Weighted cluster bounds for the attractive Hubbard model on the diamond lattice at n = 5/8

Spin-½ electrons move on an infinite three-dimensional lattice with sites A and B in each cell. Each cell's bonds, with the far end's cell offset in brackets, are A–B, B–A(1,0,0), B–A(0,1,0), B–A(0,0,1). Each site has four bonds.

  H = −Σ_bonds t T_ij + Σ_sites U d_i,

with T_ij = Σ_σ (c†_iσ c_jσ + h.c.), n_i = n_i↑ + n_i↓ and d_i = n_i↑ n_i↓. Here t = 1 and U = −6. There are n = 5/8 electrons per site, or 5/4 per cell, and e is the ground-state energy per site. How well do clusters of 2 to 8 sites, and stars, bound e from below?

Bounds are rounded outwards (lower ones down, upper ones up), and levels are rounded down unless marked “about”. Unless stated otherwise, gaps and percentages come from the printed numbers.

Single bonds. Sharing each site's terms equally among its bonds writes H as a sum of two-site operators h.
  4 per cell: h = −T_12 − 1.5(d_1 + d_2). Its covalent and even ionic singlets form [[0, −2], [−2, −1.5]]. With N = 0 to 4 electrons the lowest levels are 0, −1, −0.75 − 0.25√73 ≥ −2.8861, −2.5 and −3.
A bond holds N = 5/4 on average, and the cheapest mixture has N = 0 and 2, with weights 3/8 and 5/8, so e ≥ 2 × [3/8 × (0) + 5/8 × (−2.8861)] ≥ −3.6077.

Stars. Give each site its own terms, with μ = −3.2, and half of each of its bonds. Its neighbours then enter through a single orbital 2, with hopping ½√(Σt²).
  Σt² = 4 × 1², so h = −T_12 − 6 d_1 + 3.2 n_1, with lowest levels 0, 1.6 − 0.2√89 ≥ −0.2868, −0.8311, 1.8 − 0.2√74 ≥ 0.0795 and 0.4 for N = 0 to 4.
So e ≥ [2 × (−0.8311) − 3.2 × 1.25]/2 = −2.8311.

Upper bounds come from trial states. Uncorrelated sites, filled at random so as to minimize just the on-site terms, have energy −1.875. A BCS state (on-site pair amplitudes up to 0.38) gives e ≤ −2.4008. Separate rods holding 3/4 of the bonds, in matrix-product states of bond dimension 50, give e ≤ −2.3234. A gap is the distance from a lower bound to −2.4008, relative to the energy −1.875 + 2.4008 = 0.5258 gained over the uncorrelated sites.

Anderson's clusters. Averaging a ground state over the lattice's symmetries keeps its energy and gives equivalent terms equal means. All sites are equivalent. So if a cluster operator h has the same total coefficient, for each type of term, as one cell of H − μ Σ n_i, then 2e − 1.25μ = ⟨h⟩, which is at least the lowest level λ of h over all sectors of particle number and Sᶻ. Each bound has its own best μ, and a cluster's means refer to a mixture of the lowest states of h with the right density. The table gives the lower bound on e when each total is shared equally, and when the shares are optimized. Sites are named by position, so B100 is site B of cell (1,0,0).
row | sites | shape | bonds | largest sector | equal weights | optimized | gap | seconds
(a) | A000 B000 A001 | path | 2 | 9 | −3.5814 | −3.3577 | 182% | <0.1
(b) | A000 B000 A001 A010 | star | 3 | 36 | −3.3618 | −3.0410 | 122% | <0.1
(c) | A000 B000 A001 A010 A100 | star | 4 | 100 | −3.1836 | −2.8181 | 79% | 0.1
(d) | B000 A001 B001 A010 B010 A011 | 6-ring | 6 | 400 | −2.9594 | −2.9594 | 106% | 0.2
(e) | A000 B000 A001 B001 A010 A100 | tree | 5 | 400 | −3.2498 | −2.7957 | 75% | 0.6
(f) | A001 B001 B010 A011 B100 A101 A110 | 6-ring, one dangling site | 7 | 1225 | −3.0075 | −2.8837 | 92% | 1
(g) | A001 B001 A002 B010 A011 B011 A101 | tree | 6 | 1225 | −3.2075 | −2.7761 | 71% | 2
(h) | B000 A001 B001 A010 B010 B100 A101 A110 | 8-ring | 8 | 4900 | −2.9948 | −2.9948 | 113% | 2
(i) | A011 B011 A012 A021 B101 B110 A111 B111 | tree | 7 | 4900 | −3.1389 | −2.7237 | 61% | 4
With equal weights (e), (f), (g), (h) and (i) each lose to some smaller cluster. Optimized, (c) with 5 sites beats every equal-weight row. At equal size, optimized (e) beats (d), (g) beats (f) and (i) beats (h) despite having fewer bonds.

Number the sites as listed, from 1. Row (a) has bonds 12 23. Its optimized weights, at μ = −5.37, round to
  h = −4(T_12 + T_23)/2 − 3.26(d_1 + d_3)/2 − 8.74 d_2 + 4(n_1 + n_3)/2 + 6.74 n_2.
With 0, 1, 2, … electrons the lowest levels are about 0.000, 0.68, −0.003, 1.54, 2.14, 7.23, 9.48. The proved minimum gives e ≥ [−0.0031 − 5.37 × 1.25]/2 = −3.3578. A separate certificate, not shown, has less rounded coefficients, and its own minimum over all particle numbers gives −3.3577.

Row (c) has bonds 12 23 24 25. Its optimized weights, at μ = −3.38, round to
  h = −4(T_12 + T_23 + T_24 + T_25)/4 − 1.6(d_1 + d_3 + d_4 + d_5)/4 − 10.4 d_2 + 0.89(n_1 + n_3 + n_4 + n_5)/4 + 5.87 n_2.
The levels are about 0.00, −0.41, −1.413, −1.27, −1.409, −1.26, −1.402, −1.24, −1.393, 0.92, 1.52. The proved minimum gives e ≥ [−1.4134 − 3.38 × 1.25]/2 = −2.8192. A separate certificate with less rounded coefficients gives −2.8181.

Row (e) has bonds 12 23 25 26 34. Its optimized weights, at μ = −3.53, round to
  h = −2.58(T_12 + T_25 + T_26)/3 − 1.2 T_23 − 0.22 T_34 − 0.85(d_1 + d_5 + d_6)/3 − 9.3 d_2 − 1.92 d_3 + 0.07 d_4 + 0.48(n_1 + n_5 + n_6)/3 + 5.35 n_2 + 1.18 n_3 + 0.05 n_4.
The levels are about 0.00, −0.32, −1.177, −1.180, −1.179, −1.160, −1.167, −1.137, −1.149, −0.95, −0.77, 1.57, 2.12. The proved minimum gives e ≥ [−1.1800 − 3.53 × 1.25]/2 ≥ −2.7963. A separate certificate with less rounded coefficients gives −2.7957.

Row (i) has bonds 12 23 24 27 57 67 78. In its certificate, at μ = −3.6, h is the sum over rows of the coefficient times the average of the operators.
operators | equal share | mean at equal shares (uncertified) | optimized coefficient, rounded
T_ij, total −4:
  T_12, T_23, T_24, T_57, T_67, T_78 | 6/7 | 0.99 | −2.74
  T_27 | 1/7 | 0.54 | −1.26
d_i, total −12:
  d_1, d_3, d_4, d_5, d_6, d_8 | 3/4 | 0.15 | −1.52
  d_2, d_7 | 1/4 | 0.40 | −10.48
n_i, total 7.2:
  n_1, n_3, n_4, n_5, n_6, n_8 | 3/4 | 0.45 | 0.87
  n_2, n_7 | 1/4 | 1.15 | 6.33
The levels are about 0.00, −0.16, −0.72, −0.78, −0.947, −0.87, −0.948, −0.86, −0.941, −0.85, −0.929, −0.83, −0.913, −0.29, −0.10, 2.00, 2.40. The proved minimum gives e ≥ [−0.9480 − 3.6 × 1.25]/2 = −2.7240. A separate certificate with less rounded coefficients gives −2.7237. Equal weights let ⟨n_2⟩ exceed ⟨n_1⟩ by 0.70, and the optimum brings both to about 0.63.

Reweighting (i) gains 0.4152, or 56% of its gap at equal weights. By the unrounded bounds of separate runs, reweighting only n_i gives 39% of that gain, only d_i gives 20% and only T_ij gives 8%. Reweighting all but n_i gives 23%, all but d_i gives 46% and all but T_ij gives 76%.

The gap 0.3229 of (i) splits among the terms of H by the difference of their uncertified means:
term | coefficient per site | mean in the bound | in the best trial state | part of the gap
T_ij | −2 | 0.7499 | 0.4837 | 0.532
d_i | −6 | 0.2040 | 0.2389 | −0.209

Result: −2.7237 ≤ e ≤ −2.4008, a gap of 61%. The lower bound comes from the separate certificate for row (i).